A two-dimensional exciton near a dielectric interface

At the distance d = 1 begins a medium with 9 times the permittivity, so v = 1/r − 0.8/√(r² + 4). In excitonic units the relative motion in the continuum plane has H = −½∇² + V, with V = −v. Enclose E, the second level with angular momentum m = 0.

Bounds are rounded outwards (lower ones down, upper ones up), and coefficients so as to raise the parabola. Gaps and percentages come from the printed numbers.

Near 0, v ≈ 1/r − 0.4, and far out v ≈ 0.2/r + 1.6/r³. Since V ≥ −1/r, the Coulomb level with one node, n = 3/2, gives E ≥ −1²/(2·1.5²) = −2/9. V is concave in r², so it lies below the parabola −0.00671 + 0.000001111r² that touches at r = 45. Its frequency is ω = √0.000002222, so E ≤ −0.00671 + 3ω ≤ −0.00223.

Some values, each from the unrounded v:
r | r·v | V | parabola
0.2 | 0.920 | −4.60 | −0.00671
0.6 | 0.770 | −1.28 | −0.00671
1 | 0.642 | −0.642 | −0.00671
3 | 0.334 | −0.111 | −0.00670
4 | 0.284 | −0.0711 | −0.00669
6 | 0.241 | −0.0402 | −0.00667
9 | 0.219 | −0.0243 | −0.00662
10 | 0.216 | −0.0216 | −0.00660
30 | 0.202 | −0.00673 | −0.00571

Temple's E ≥ ⟨H⟩ − variance/(ρ − ⟨H⟩) needs a floor ρ under all but two levels of m = 0. Counting nodes in a staircase below V gives ρ = −0.0064.

Lehmann's and Ritz's bounds from (1 + (α − 2)r)exp(−αr), with a geometric sequence of α chosen afresh in each row. The moments (uncertified) are Ritz's, and the variance is that of the mixture with the highest Temple bound. Gaps are relative to the binding at the best upper bound.
functions | first α | ratio | ⟨r⟩ | ⟨v⟩ | variance | lower | upper | gap/binding | seconds, given the α
2 | 0.33 | 3 | 6.22 | 0.0826 | 2.8e-5 | −0.0335 | −0.0323 | 0.037 | 0.03
3 | 0.28 | 2 | 6.09 | 0.101 | 3.9e-6 | −0.03274 | −0.03261 | 0.0040 | 0.03
4 | 0.3 | 2 | 5.98 | 0.100 | 1.9e-6 | −0.032702 | −0.032636 | 0.0020 | 0.04
6 | 0.3 | 1.5 | 5.96 | 0.101 | 3.3e-7 | −0.032652 | −0.032638 | 4.3e-4 | 0.06
9 | 0.3 | 1.3 | 5.97 | 0.101 | 5.4e-9 | −0.03263968 | −0.03263957 | 3.4e-6 | 0.08
13 | 0.2 | 1.3 | 5.97 | 0.101 | 7.4e-12 | −0.032639610259 | −0.032639610235 | 7.4e-10 | 0.09

So −0.032639610259 ≤ E ≤ −0.032639610235. Half of the variance comes from r < 3.0 with two functions, and from r < 29 with 13. Relative to the binding energy, the earlier lower bound falls short of the best upper one by 581% (Coulomb).

Some low levels:
m, level | parabola | lower | upper
0, 1 | −0.144 | −1.615869 | −1.615868
1, 1 | −0.00521 | −0.018971 | −0.018970
0, 2 | −0.00223 | −0.032640 | −0.032639
2, 1 | −0.00223 | −0.003319 | −0.003318
1, 2 | −0.001252 | −0.004616 | −0.004615
0, 3 | −0.000799 | −0.006110 | −0.006109
So 2p lies at least 0.0136 above 2s, with which 1/r makes it degenerate. The first two s levels' upper bounds give binding energies in the ratio 50, against 9 for 1/r.